Pairing of 8 active spin-½ fermions in an evenly spaced ladder of 4-fold levels: quasi-spin bounds

The model keeps seven levels at ε = 0, 1, 2, 3, 4, 5, 6 (in model units), with room for Ω = 2, 2, 2, 2, 2, 2, 2 time-reversed pairs. All 8 spin-½ fermions are paired (seniority 0). With p_j pairs in level j, and S₊ = Σ S_j₊ creating a pair in any state,
H = 2 p₂ + 4 p₃ + 6 p₄ + 8 p₅ + 10 p₆ + 12 p₇ − G S₊S₋, G = 0.4.
Bound the lowest energy E in this sector.

Bounds are rounded outwards (lower ones down, upper ones up), and the terms that go into them to the safe side. Gaps come from the printed numbers, unless stated otherwise.

The levels are quasi-spins 1, 1, 1, 1, 1, 1, 1, with S_j₊S_j₋ = p_j(Ω_j − p_j + 1). The Fermi sea p = (2, 2, 0, 0, 0, 0, 0) gives E ≤ 4 − 0.4·(2·1 + 2·1) = 2.4. The total quasi-spin is ≤ 7, so its Casimir gives S₊S₋ ≤ 4·11 = 44 and E ≥ 4 − 0.4·44 = −13.6. The state φ that attains 44 fills each level to 2/7, and has energy (2/7)·84 − 17.6 ≤ 6.40.

Pair vibrations (RPA). Close the lowest two levels, with four pairs and energy 4. Let b = S_j₋/√Ω_j above and S_j₊/√Ω_j below. Then b†b is at most the number of excitations and [b, b†] ≤ 1, so Bogoliubov's sum of squares for true bosons, if stable, still bounds H from below. Give the bosons the coupling 0.16, and bound the other 0.24 of G by the Casimir. The modes solve
2/z + 2/(z − 2) + 2/(4 − z) + 2/(6 − z) + 2/(8 − z) + 2/(10 − z) + 2/(12 − z) = 1/0.16.
At z = 2.934 the left side is at most 0.68167 + 2.14133 + 1.87618 + 0.65232 + 0.39479 + 0.28305 + 0.22061 < 1/0.16, so this chemical potential is stable, and the roots below that are ≤ 0.339 and 2.934. Their shifts from the closed levels give the zero-point energy, so E ≥ 4 − (0.339 − 0) − (2.934 − 2) − 0.24·44 ≥ −7.84.

Cauchy–Schwarz. With weights w = 0.21, 0.21, 0.2, 0.13, 0.1, 0.08, 0.07 of sum 1, S₊S₋ ≤ Σ S_j₊S_j₋/w_j, so H ≥ Σ f_j(p_j) with convex f_j:
f₁ = −(0.4/0.21) p(3 − p), increments −3.81, 0
f₂ = 2 p − (0.4/0.21) p(3 − p), increments −1.81, 2.00
f₃ = 4 p − (0.4/0.2) p(3 − p), increments 0, 4.00
f₄ = 6 p − (0.4/0.13) p(3 − p), increments −0.15, 6.00
f₅ = 8 p − (0.4/0.1) p(3 − p), increments 0, 8.00
f₆ = 10 p − (0.4/0.08) p(3 − p), increments 0, 10.00
f₇ = 12 p − (0.4/0.07) p(3 − p), increments 0.57, 12.00
The 4 smallest increments end at 0 (next: 0) and give p = (2, 1, 0, 1, 0, 0, 0), so E ≥ −3.81 − 1.81 + 0 − 0.154 + 0 + 0 + 0 ≥ −5.78.

Two-level pieces. Write H as a sum of six pieces, each with one step of the spectrum and a share of G, so that E is at least the sum of their minima. With q pairs above level k, a piece is tridiagonal in q, for two quasi-spins that Perron–Frobenius makes maximal.
k | piece | quasi-spins | q | lowest ≥
1 | 2 q − 0.068 S₊S₋ | 1, 6 | 2 to 4 | 2.187
2 | 2 q − 0.128 S₊S₋ | 2, 5 | 0 to 4 | −1.594
3 | 2 q − 0.112 S₊S₋ | 3, 4 | 0 to 4 | −2.247
4 | 2 q − 0.072 S₊S₋ | 4, 3 | 0 to 4 | −1.783
5 | 2 q − 0.016 S₊S₋ | 5, 2 | 0 to 4 | −0.463
6 | 2 q − 0.004 S₊S₋ | 6, 1 | 0 to 2 | −0.145
Piece 1 has diagonal (2.368, 3.824, 5.552) and off-diagonal −0.068·(√60, √72). Shifted by −2.187, its pivots are 0.181, 0.104, 0.17 > 0.
Piece 2 has diagonal (−0.512, −0.048, 0.928, 2.416, 4.416) and off-diagonal −0.128·(√40, √108, 12, √112). Shifted by 1.594, its pivots are 1.08, 0.940, 0.640, 0.325, 0.36 > 0.
Piece 6 has diagonal (−0.144, 1.872, 3.904) and off-diagonal −0.004·(√72, √60). Shifted by 0.145, its pivots are 0.00100, 0.865, 4.0 > 0.
Summing all six, E ≥ −4.05.

Barta. No off-diagonal element of H is positive, so E is at least the least local energy Hψ/ψ of any ψ > 0. With the amplitude Π x_j^p_j on each placement of the 4 pairs, Hψ/ψ = Σ 2ε_j p_j − G[4 + (Σ p_j/x_j)(Σ (Ω_j − p_j) x_j)]. For x = 1, 0.733, 0.416, 0.314, 0.249, 0.209, 0.178, the five lowest of the 161 fillings p and the highest are
(0, 0, 0, 2, 2, 0, 0): 28 − 0.4·(4 + 14.402·5.072) ≥ −2.82
(0, 0, 0, 0, 2, 2, 0): 36 − 0.4·(4 + 17.602·5.282) ≥ −2.79
(0, 0, 0, 0, 2, 0, 2): 40 − 0.4·(4 + 19.269·5.344) ≥ −2.79
(0, 0, 2, 2, 0, 0, 0): 20 − 0.4·(4 + 11.178·4.738) ≥ −2.79
(0, 0, 0, 0, 2, 1, 1): 38 − 0.4·(4 + 18.435·5.313) ≥ −2.78
(2, 0, 0, 0, 0, 0, 2): 24 − 0.4·(4 + 13.236·3.842) ≥ 2.05
So E ≥ −2.82.

The projected BCS state (S₁₊ + 0.65 S₂₊ + 0.39 S₃₊ + 0.26 S₄₊ + 0.19 S₅₊ + 0.15 S₆₊ + 0.12 S₇₊)⁴|0⟩/4! has a squared norm of about 1.34, the t⁴ coefficient of (1 + t)² (1 + 0.4225 t)² (1 + 0.1521 t)² (1 + 0.0676 t)² (1 + 0.0361 t)² (1 + 0.0225 t)² (1 + 0.0144 t)². It has ⟨p⟩ ≈ 1.58, 1.17, 0.604, 0.302, 0.169, 0.107, 0.0694 and, from unrounded values, Σ 2ε_j⟨p_j⟩ ≤ 9.8314 and ⟨S₊S₋⟩ ≥ 28.2344, so E ≤ 9.8314 − 0.4·28.2344 ≤ −1.462. Barta's least and greatest local energies Hψ/ψ for a converged ψ > 0 (161 components, 30 ms) give −1.495 ≤ E ≤ −1.494, with ⟨p⟩ ≈ 1.59, 1.19, 0.588, 0.292, 0.166, 0.106, 0.0724. That upper bound is a gain of 3.894 on the sea, of which this projected state misses 0.82%.

The column G = 0.4 gives the gap from each lower bound above to −1.494, as a share of that gain. The other two use their own gains, and retuned, unrounded bounds.
method | G = 0.1 | G = 0.4 | G = 1.6 | time
Casimir | 3946% | 311% | 39% | <1 ms
bosons | 13% | 163% | 26% | 0.2 s
Cauchy–Schwarz | 544% | 110% | 43% | 50 ms
two-level pieces | 339% | 66% | 3.0% | 0.2 s
Barta | 203% | 34% | 1.2% | 60 ms